The equation of state of the Hubbard model with exchange on the diamond chain with flux π

Spin-½ electrons move on an infinite one-dimensional lattice with sites A, B and C in each cell. Each cell's bonds, with the far end's cell offset in brackets, are A–B, A–C, B–A(1), with t = 1; C–A(1), with t = −1. Coordination numbers are 4 for A, and 2 for B and C.

  H = Σ_bonds [−t T_ij + J S_i·S_j] + Σ_sites U d_i,

with T_ij = Σ_σ (c†_iσ c_jσ + h.c.), n_i = n_i↑ + n_i↓, d_i = n_i↑ n_i↓ and S_i the spin at i. Here J = 2 and U = 4. Let e(n) be the ground-state energy per site at n electrons per site. What do bounds on it prove about the chemical potential, the charge gap at n = 1 and phase separation?

Bounds are rounded outwards (lower ones down, upper ones up), the lines' intercepts down and trial values Φ up. Percentages come from the printed numbers.

Lower bounds come from Anderson's argument. In a symmetry-averaged state equivalent terms have equal means, so one cell of H − μ Σ n_i has the same mean as any cluster operator h with the same total coefficient for each type of term. That mean is at least the lowest level of h over all particle numbers. The equivalent sites are B ~ C. Symmetries may change signs of c, so within a type a hopping on a bond of opposite t counts with a minus sign. The coefficients are optimized on the sites A0 B0 C0 A1, and then on A0 B0 C0 A1 B1 C1 A2, there with T_ij and S_i·S_j allowed on further pairs, in 3 s a point. Sites are named by position, so B1 is site B of cell 1. Upper bounds are from matrix-product states of bond dimension up to 56. The gap between the two is given relative to the energy that the upper bound gains over uncorrelated sites, filled at random so as to minimize just the on-site terms.

At n = 1, with sites numbered from 1 as listed, the coefficients on four sites, at μ = 2, round to
  h = −T_12 − T_13 − T_24 + T_34 + 2 S_1·S_2 + 2 S_1·S_3 + 2 S_2·S_4 + 2 S_3·S_4 + 2 d_1 + 2 d_4 + 4 d_2 + 4 d_3 − n_1 − n_4 − 2 n_2 − 2 n_3.
With 0, 1, 2, … electrons the lowest levels are about 0.00, −3.00, −6.63, −9.01, −12.099, −9.01, −6.63, −3.00, 0.00. The proved minimum gives e ≥ [−12.0990 + 2 × 3]/3 = −2.0330.

The table's other lower bounds, including all those on 7 sites, come from separate certificates that are not shown. Unless stated otherwise, what follows uses the better lower bound in each row. Each certificate holds at every density, as a line of slope μ below e(n).
n | lower bound, 4 sites | lower bound, 7 sites | upper bound | uncorrelated sites | gap | the better bound's line
1/6 | −0.4017 | −0.3730 | −0.3605 | 0 | 3.5% | −0.0002 − 2.237n
1/3 | −0.8032 | −0.7459 | −0.7295 | 0 | 2.2% | −0.0003 − 2.237n
1/2 | −1.1726 | −1.0710 | −1.0498 | 0 | 2.0% | −0.1415 − 1.859n
2/3 | −1.4814 | −1.3762 | −1.3720 | 0 | 0.31% | −0.3762 − 1.5n
5/6 | −1.7902 | −1.4386 | −1.3656 | 0 | 5.3% | −1.2445 − 0.233n
1 | −2.0330 | −1.4222 | −1.3931 | 0 | 2.1% | −3.4242 + 2.002n
7/6 | −1.1236 | −0.7719 | −0.6990 | 0.6667 | 5.3% | −5.7104 + 4.233n
Exactly, e(0) = 0 and e(2) = 4.

Since e is convex, its slopes on either side of n lie between those of any chords to a lower and a higher density. The best chords give:
  n = 1/6: μ ≥ (−0.3730 − 0)/(1/6) ≥ −2.24 and μ ≤ (−0.7295 + 0.3730)/(1/6) ≤ −2.13
  n = 1/3: μ ≥ (−0.7459 − 0)/(1/3) ≥ −2.24 and μ ≤ (−1.3720 + 0.7459)/(1/3) ≤ −1.87
  n = 1/2: μ ≥ (−1.0710 + 0.7295)/(1/6) ≥ −2.05 and μ ≤ (−1.3720 + 1.0710)/(1/6) ≤ −1.80
  n = 2/3: μ ≥ (−1.3762 + 0.7295)/(1/3) ≥ −1.95 and μ ≤ (−1.3931 + 1.3762)/(1/3) ≤ −0.05
  n = 5/6: μ ≥ (−1.4386 + 1.3720)/(1/6) ≥ −0.40 and μ ≤ (−1.3931 + 1.4386)/(1/6) ≤ 0.28
  n = 1: μ ≥ (−1.4222 + 1.3720)/(1/3) ≥ −0.16 and μ ≤ (−0.6990 + 1.4222)/(1/6) ≤ 4.34
  n = 7/6: μ ≥ (−0.7719 + 1.3931)/(1/6) ≥ 3.72 and μ ≤ (4 + 0.7719)/(5/6) ≤ 5.73
The charge gap at n = 1, the jump of the slope, is at most 4.34 + 0.16 = 4.5. Chords cannot show that it is positive.

If two densities coexist, e is linear between them. That rules out these pairs, and any that enclose them:
  1/6 and 1/2: mixed with weights 1/2 and 1/2, they have energy at least −0.7220, but e(1/3) ≤ −0.7295;
  1/2 and 5/6: mixed with weights 1/2 and 1/2, they have energy at least −1.2548, but e(2/3) ≤ −1.3720;
  5/6 and 7/6: mixed with weights 1/2 and 1/2, they have energy at least −1.1053, but e(1) ≤ −1.3931;
  1 and 2: mixed with weights 5/6 and 1/6, they have energy at least −0.5185, but e(7/6) ≤ −0.6990.

At a given μ the density minimizes e − μn. A line a + sn and a trial value Φ of e − μn then require a + (s − μ)n ≤ Φ.
  At μ = −1 the state with n = 2/3 reaches −0.7053, so n ≥ (−0.7053 + 0.3762)/(−1.5 + 1) ≥ 0.65 and n ≤ (−0.7053 + 1.2445)/(−0.233 + 1) ≤ 0.71.
  At μ = 0.5 the state with n = 1 reaches −1.8931, so n ≥ (−1.8931 + 1.2445)/(−0.233 − 0.5) ≥ 0.88 and n ≤ (−1.8931 + 3.4242)/(2.002 − 0.5) ≤ 1.02.
  At μ = 1.5 the state with n = 1 reaches −2.8931, so n ≥ (−2.8931 + 1.2445)/(−0.233 − 1.5) ≥ 0.95 and n ≤ (−2.8931 + 5.7104)/(4.233 − 1.5) ≤ 1.04.
  At μ = 3 the state with n = 1 reaches −4.3931, so n ≥ (−4.3931 + 1.2445)/(−0.233 − 3) ≥ 0.97 and n ≤ (−4.3931 + 5.7104)/(4.233 − 3) ≤ 1.07.